25 particles with the Yukawa repulsion exp(−2r)/r in a periodic 3D cell

25 identical classical particles lie in a periodic cell of volume 25, which is a 1 : 1 : 2 box. They and their images interact by v(r) = exp(−2r)/r. Enclose e₀, the least value of the energy per particle e.

Bounds, including those on the frustration, are rounded outwards (lower ones down, upper ones up). Gaps come from the printed bounds.

The edges are 2.321, 2.321, 4.642, and the wave exp(2πik·x) with indices (n₁ n₂ n₃) has k² = q/21.544, where q = 4n₁² + 4n₂² + n₃². Take Ewald's split v = s + w with s = ∫ exp(−τr²) exp(−1/τ) dτ/√(πτ) over τ > π, and let a hat denote the Fourier transform. Then e = b + ½ Σ s(r) + ½ Σ m ŵ(k). The first sum is over a particle's partners and images, averaged over particles, and the second over k ≠ 0, with m = |Σ exp(2πik·x)|²/625. The constant is b = [ŵ(0) − w(0)]/2 = 0.840122. Both sums are nonnegative, so e₀ ≥ 0.8401.

A Bravais lattice fits if its reciprocal basis has integer indices with determinant ±25. The best found are:
basis | q | first three r (partners) | ½ Σ s | ½ Σ m ŵ | e, at most
(1 2 2) (0 0 5) (2 −1 −2) | 24, 25, 24 | 1.038 (4), 1.098 (2), 1.192 (4) | 0.02256 | 0.02165 | 0.88434
(2 −1 −1) (1 2 2) (0 2 −3) | 21, 24, 25 | 1.038 (6), 1.137 (2), 1.313 (2) | 0.02477 | 0.02423 | 0.88913
(2 −1 1) (1 −1 −4) (1 2 −2) | 21, 24, 24 | 0.974 (2), 1.038 (2), 1.098 (2) | 0.02606 | 0.02496 | 0.8912
(2 −1 1) (2 1 −2) (1 2 3) | 21, 24, 29 | 0.933 (2), 1.133 (2), 1.137 (2) | 0.02676 | 0.02466 | 0.8916
None of 304 numerical descents beats the first.

Following Delsarte and Yudin, move a function g(x) = Σ g_k cos(2πk·x)/25 from the first sum to the second. Both stay nonnegative if g lies below s summed over images and g_k ≥ −ŵ(k), and the bound rises by [g₀ − g(0)]/2. Linear programs find g, and Taylor bounds on boxes prove the inequality. Gaps are relative to the 0.0442 between b and the upper bound. Unused waves have g_k = 0, so their ½ Σ m ŵ is dropped, which is listed for the best trial on the same scale. The relaxed (dual) optimum can give an unused wave an impossible m ≤ −0.002, and the first with k² < 5.5 is named.
q up to | waves | lower bound | gap | dropped | violated | seconds
5 | 16 | 0.8424 | 95% | 49% | m(1 0 2) = −0.45 | 0.2
13 | 54 | 0.8554 | 65% | 49% | m(0 0 4) = −0.21 | 0.3
25 | 150 | 0.8676 | 38% | 12% | m(2 1 4) = −0.10 | 0.5
52 | 394 | 0.88006 | 9.7% | 0.10% | m(1 0 7) = −0.14 | 1.1
77 | 732 | 0.88058 | 8.5% | under 0.1% | m(2 0 8) = −0.034 | 2.2
105 | 1172 | 0.88067 | 8.3% | under 0.1% | m(5 1 2) = −0.010 | 3.5
So 0.88067 ≤ e₀ ≤ 0.88434.

Some waves of the best certificate, with m averaged over those related by symmetry (uncertified; 0 means zero within the solvers' tolerance):
indices | number | q | k | ŵ | ŵ + g_k | m, relaxed | m, trial
(0 0 1) | 2 | 1 | 0.215 | 1.35 | 1.41 | 0 | 0
(0 0 2) | 2 | 4 | 0.431 | 0.450 | 0.477 | 0 | 0
(1 0 0) | 4 | 4 | 0.431 | 0.450 | 0.472 | 0 | 0
(0 0 4) | 2 | 16 | 0.862 | 0.0266 | 0.0207 | 0 | 0
(2 0 0) | 4 | 16 | 0.862 | 0.0266 | 0.0152 | 0 | 0
(1 1 3) | 8 | 17 | 0.888 | 0.0218 | 0.0134 | 0 | 0
(2 0 1) | 8 | 17 | 0.888 | 0.0218 | 0.0110 | 0 | 0
(1 0 4) | 8 | 20 | 0.963 | 0.0122 | 0.00597 | 0 | 0
(2 0 2) | 8 | 20 | 0.963 | 0.0122 | 0.0035 | 0 | 0
(2 1 0) | 8 | 20 | 0.963 | 0.0122 | 0.0020 | 0 | 0
(2 1 1) | 16 | 21 | 0.987 | 0.0101 | 0.0011 | 0 | 0
(1 1 4) | 8 | 24 | 1.055 | 0.00575 | 0.0010 | 0 | 0
(2 1 2) | 16 | 24 | 1.055 | 0.00575 | 0 | 0.055 | 0.25
(0 0 5) | 2 | 25 | 1.077 | 0.00479 | 0.00048 | 0 | 1
(2 0 3) | 8 | 25 | 1.077 | 0.00479 | 0 | 0.64 | 0
(1 0 5) | 8 | 29 | 1.160 | 0.00233 | 0 | 0.046 | 0
(2 1 3) | 16 | 29 | 1.160 | 0.00233 | 0 | 0.056 | 0.25
(2 0 4) | 8 | 32 | 1.219 | 0.00137 | 0 | 0.15 | 0
(2 2 0) | 4 | 32 | 1.219 | 0.00137 | 0 | 0.60 | 0
(1 1 5) | 8 | 33 | 1.238 | 0.00115 | 0 | 0.016 | 0
Over all waves, and from unrounded values, the trial's ½ Σ (ŵ + g_k) m is 38% of the gap, with 13% from (0 0 5), and its pairs' s − g is the rest.

The infinite fcc crystal has e = 0.88017. This cell provably frustrates it, by between 0.00050 and 0.0042 per particle.